Eleven impenetrable particles of unequal masses

Point particles of masses 1, 3, 1, 2, 3, 3, 2, 3, 3, 3 and 2 keep that order in a hard box of length 1. H = −Σ(1/mᵢ)∂ᵢ², and ψ vanishes at every contact, so this is a billiard in an 11-simplex. Bound its ground energy E, in units of π².

Bounds are rounded outwards (lower ones down, upper ones up). Percentages come from the printed bounds.

Equal masses m are free fermions with E = 506/m, and adding mass lowers E, so 506/3 ≤ E ≤ 506.

Let s₀, …, s₁₁ be the gaps. Their product φ is positive, and its local energy Hφ/φ, whose minimum is a lower bound (Barta), is 2/(s₀s₁) + 2/(3s₁s₂) + 2/(s₂s₃) + 1/(s₃s₄) + 2/(3s₄s₅) + 2/(3s₅s₆) + 1/(s₆s₇) + 2/(3s₇s₈) + 2/(3s₈s₉) + 2/(3s₉s₁₀) + 1/(s₁₀s₁₁). Apply AM–GM with the weights (8, 2, 7, 4, 4, 4, 5, 4, 4, 3, 6)/51. The resulting monomial is least at s = (8, 10, 9, 11, 8, 8, 9, 9, 8, 7, 9, 6)/102, so π²E ≥ 8×51³/(6⁸·7¹⁴·8⁴⁴·9³⁹·10¹⁵·11¹¹·12²²)^(1/51), or E ≥ 152.8.

Dropping the kinetic energy of every (k + 1)-th particle turns it into a wall that may stand anywhere. A block between walls costs e/length², and by Hölder the blocks together cost at least (Σ∛e)³. Unequal blocks are triangles and tetrahedra, certified by finite elements. Their e and all cube roots are rounded down.

k | frozen particles | blocks' masses and e | cost
1 | 1, 3, 5, 7, 9, 11 | (3) 1/3; (2) 1/2; (3) 1/3; (3) 1/3; (3) 1/3 | (0.693 + 0.793 + 0.693 + 0.693 + 0.693)³ ≥ 45.30
1 | 2, 4, 6, 8, 10 | (1) 1; (1) 1; (3) 1/3; (2) 1/2; (3) 1/3; (2) 1/2 | (1 + 1 + 0.693 + 0.793 + 0.693 + 0.793)³ ≥ 122.9
2 | 1, 4, 7, 10 | (3, 1) 3.111; (3, 3) 5/3; (3, 3) 5/3; (2) 1/2 | (1.459 + 1.185 + 1.185 + 0.793)³ ≥ 98.73
2 | 2, 5, 8, 11 | (1) 1; (1, 2) 3.643; (3, 2) 2.062; (3, 3) 5/3 | (1 + 1.538 + 1.272 + 1.185)³ ≥ 124.6
2 | 3, 6, 9 | (1, 3) 3.111; (2, 3) 2.062; (2, 3) 2.062; (3, 2) 2.062 | (1.459 + 1.272 + 1.272 + 1.272)³ ≥ 146.7
3 | 1, 5, 9 | (3, 1, 2) 7.924; (3, 2, 3) 5.325; (3, 2) 2.062 | (1.993 + 1.746 + 1.272)³ ≥ 125.8
3 | 2, 6, 10 | (1) 1; (1, 2, 3) 8.116; (2, 3, 3) 5.427; (2) 1/2 | (1 + 2.009 + 1.757 + 0.793)³ ≥ 171.7
3 | 3, 7, 11 | (1, 3) 3.111; (2, 3, 3) 5.427; (3, 3, 3) 14/3 | (1.459 + 1.757 + 1.671)³ ≥ 116.7
3 | 4, 8 | (1, 3, 1) 10.83; (3, 3, 2) 5.427; (3, 3, 2) 5.427 | (2.212 + 1.757 + 1.757)³ ≥ 187.7

Each particle moves in k of its k + 1 rows, so E ≥ 45.30 + 122.9 ≥ 168.2, E ≥ (98.73 + 124.6 + 146.7)/2 ≥ 185.0 and E ≥ (125.8 + 171.7 + 116.7 + 187.7)/3 ≥ 200.6. From above, try Πsᵃ, with a power a for each gap.

gap | adjacent Σ1/m | a | Σ(1/m)/(2a − 1) | mean s
s₀ | 1 | 3/2 | 1/2 | 4/47.5 = 0.084
s₁ | 1 + 1/3 = 4/3 | 7/4 | 8/15 | 4.5/47.5 = 0.095
s₂ | 1/3 + 1 = 4/3 | 7/4 | 8/15 | 4.5/47.5 = 0.095
s₃ | 1 + 1/2 = 3/2 | 7/4 | 3/5 | 4.5/47.5 = 0.095
s₄ | 1/2 + 1/3 = 5/6 | 3/2 | 5/12 | 4/47.5 = 0.084
s₅ | 1/3 + 1/3 = 2/3 | 5/4 | 4/9 | 3.5/47.5 = 0.074
s₆ | 1/3 + 1/2 = 5/6 | 3/2 | 5/12 | 4/47.5 = 0.084
s₇ | 1/2 + 1/3 = 5/6 | 3/2 | 5/12 | 4/47.5 = 0.084
s₈ | 1/3 + 1/3 = 2/3 | 5/4 | 4/9 | 3.5/47.5 = 0.074
s₉ | 1/3 + 1/3 = 2/3 | 5/4 | 4/9 | 3.5/47.5 = 0.074
s₁₀ | 1/3 + 1/2 = 5/6 | 3/2 | 5/12 | 4/47.5 = 0.084
s₁₁ | 1/2 | 5/4 | 1/3 | 3.5/47.5 = 0.074

With Σ(2a + 1) = 47.5 and the fourth column's sum, Dirichlet's integral gives π²E ≤ 46.5×45.5×(11/2)/4. A polynomial factor improves on it:

degree | terms | E ≤ | excess over 200.6 | time
0 | 1 | 294.8 | 47% | 8 ms
1 | 12 | 293.4 | 46% | 9 ms
2 | 78 | 270.1 | 35% | 20 ms
3 | 364 | 264.7 | 32% | 0.4 s

So 200.6 ≤ E ≤ 264.7, where the lower bound is that of k = 3. The last trial state has the mean gaps (0.085, 0.095, 0.097, 0.100, 0.083, 0.076, 0.082, 0.082, 0.076, 0.075, 0.081, 0.068).